Do 3sσ and 4dσ cross in BeLi⁶⁺?

An electron in ℝ³ has H = −½Δ − 4/r_A − 3/r_B in atomic units, with A and B fixed R apart. In ξ = (r_A+r_B)/R and η = (r_B−r_A)/R, the level 3sσ has axial angular momentum m = 0, 2 nodes in ξ and no node in η, and 4dσ has m = 0, one node in ξ and 2 nodes in η (the names are those of the united atom). Are their energies E(R) ever equal?

Bounds are rounded outwards (lower ones down, upper ones up). The column "apart by at least" and the percentage come from the printed bounds.

3sσ starts from charge 7's 3s as −49/18 + (392/27)R². At large R, 3sσ becomes A's n = 3 parabolic state with n₁ = 2, n₂ = 0, at −8/9. There it is about −8/9 − 3/R + 27/(4R²).
4dσ starts from charge 7's 4d as −49/32 − (7/40)R². 2sσ, 3pσ and 4dσ never cross, so at large R they end at −2 (n = 2 on A), −9/8 (n = 2 on B) and −8/9 (n = 3 on A), 4dσ with parabolic numbers n₁ = 1, n₂ = 1. There it is about −8/9 − 3/R.
These series put 3sσ lower at small R and 4dσ lower at large R.

With E = −2p²/R², 2r_Ar_B(H−E) is the sum of X = −∂(ξ²−1)∂ + p²(ξ²−1) − 7Rξ on ξ > 1 and Y = −∂(1−η²)∂ + p²(1−η²) − Rη on |η| < 1. 3sσ pairs X's third eigenvalue α with Y's lowest β, and 4dσ the second with the third. As α + β grows with p and vanishes at the level, a level is above a trial energy exactly when its α + β > 0 there. On Laguerre and Legendre series, X and Y are diagonal plus a sum of squares. Dropping the squares beyond a cut gives exact floors under α and β, and zeroing the coefficients beyond it gives ceilings.
At R = 1 and p = 0.95, 3sσ has α ≤ −1.2 and β ≤ 0.5, so α + β ≤ −0.7; 4dσ has α ≥ −6.3 and β ≥ 6.4, so α + β ≥ 0.1. So 3sσ < −2(0.95/1)² < 4dσ.
At R = 1.5 and p = 1.43, 3sσ has α ≥ −0.4 and β ≥ 0.8, so α + β ≥ 0.4; 4dσ has α ≤ −7.4 and β ≤ 7.1, so α + β ≤ −0.3. So 4dσ < −2(1.43/1.5)² < 3sσ.
Hence they cross between 1 and 1.5. At 1.5, cuts at N Laguerre and L Legendre terms give:
N | L | 4dσ | 3sσ | apart by at least | time
4 | 4 | [−2.03, −1.88] | [−1.77, −1.76] | 0.11 | 5 ms
4 | 6 | [−1.890, −1.888] | [−1.765, −1.764] | 0.123 | 5 ms

Bisecting [1, 1.5], with cuts that enclose each level to 1/30 of their difference before rounding:
R | 3sσ | 4dσ | lower | N, L (each the larger of the two levels')
1.2 | [−1.867, −1.865] | [−1.836, −1.835] | 3sσ | 5, 6
1.4 | [−1.797, −1.794] | [−1.880, −1.877] | 4dσ | 4, 5
1.3 | [−1.830, −1.828] | [−1.860, −1.859] | 4dσ | 4, 6
1.25 | [−1.8470, −1.8468] | [−1.8483, −1.8482] | 4dσ | 6, 7
1.22 | [−1.859, −1.857] | [−1.841, −1.840] | 3sσ | 5, 6
1.24 | [−1.8507, −1.8505] | [−1.8460, −1.8458] | 3sσ | 5, 6
1.245 | [−1.8488, −1.8487] | [−1.8471, −1.8470] | 3sσ | 6, 7
1.248 | [−1.84764, −1.84763] | [−1.84781, −1.84780] | 4dσ | 7, 7
A crossing lies in [1.245, 1.248], a range of 0.24%. The product RE falls as R grows, by the virial theorem, so the energy there is between 1.248×(−1.8477)/1.245 ≥ −1.8522 and 1.245×(−1.8487)/1.248 ≤ −1.8442, using long cuts for 3sσ's floor at 1.248 and its ceiling at 1.245.

There, uncertified, 3sσ has kinetic energy 1.39, ⟨ξ⟩ = 2.61 and ⟨η⟩ = 0.44 in its eigenfunctions of X and Y, and 4dσ has 2.15, 2.15 and −0.04, so the slopes differ by 0.76/1.25 ≈ 0.61. Both have m = 0, yet the non-crossing rule fails, because α is a further conserved quantity: about −0.614 for 3sσ and −6.73 for 4dσ.

Since RE falls, on a stretch [x, y] the difference 3sσ − 4dσ is at least (y × 3sσ's floor at y − x × 4dσ's ceiling at x)/y:
on [2.48, 3], (2.48×1.83 − 3×1.48)/3 ≥ 0.0328;
on [2.11, 2.48], (2.11×1.87 − 2.48×1.56)/2.48 ≥ 0.0310;
on [1.85, 2.11], (1.85×1.89 − 2.11×1.62)/2.11 ≥ 0.0371;
on [1.67, 1.85], (1.67×1.89 − 1.85×1.68)/1.85 ≥ 0.0261;
on [1.55, 1.67], (1.55×1.89 − 1.67×1.72)/1.67 ≥ 0.0341;
on [1.5, 1.55], (1.5×1.88 − 1.55×1.75)/1.55 ≥ 0.0693.
That excludes a crossing from 1.5 to 3.